A sum of squares for three coupled anharmonic coordinates

A particle in three dimensions has H = −∇² + V with V = x⁴/2 + 2x²z² + 4y⁴ + 9y²z² + z²/4 (ħ²/2m = 1). E₀ is its lowest energy. Enclose E₀ between a sum of squares and a Gaussian.

Bounds are rounded outwards (lower ones down, upper ones up). Gaps and percentages come from the rounded numbers as printed.

For any real vector field W, H = ΣAᵢ†Aᵢ + U with Aᵢ = ∂ᵢ + Wᵢ and U = V + div W − |W|². So E₀ ≥ min U.

W = (x/2, y/2, z/2) has div W = 3/2 and |W|² = x²/4 + y²/4 + z²/4, so
  U = x⁴/2 + 2x²z² + 4y⁴ + 9y²z² − x²/4 − y²/4 + 3/2
    = (1/2)(x² − 1/4)² + 4(y² − 1/32)² + 2x²z² + 9y²z² + 375/256
and E₀ ≥ 375/256 > 1.46.

W = (x, 3y/2, z/2) has div W = 3 and |W|² = x² + 9y²/4 + z²/4, so
  U = x⁴/2 + 2x²z² + 4y⁴ + 9y²z² − x² − 9y²/4 + 3
    = (1/2)(x² − 1)² + 4(y² − 9/32)² + 2x²z² + 9y²z² + 559/256
and E₀ ≥ 559/256 > 2.18.

Upper bound. Let ψ² be Gaussian with variances (α, β, δ) and mean 0, so that its kinetic energy is 1/(4α) + 1/(4β) + 1/(4δ). Here ⟨V⟩ = 3α²/2 + 2αδ + 12β² + 9βδ + δ/4. With α = 1/3, β = 1/6 and δ = 1/3, E₀ ≤ (3/4 + 3/2 + 3/4) + (1/6 + 2/9 + 1/3 + 1/2 + 1/12) = 155/36 < 4.31.

So 2.18 ≤ E₀ ≤ 4.31, a gap of 51% of the zero-point energy. Numerically (uncertified) E₀ ≈ 4.186. On the same scale the lower bounds 1.46 and 2.18 miss it by 65% and 48%, and the upper by 3.0%.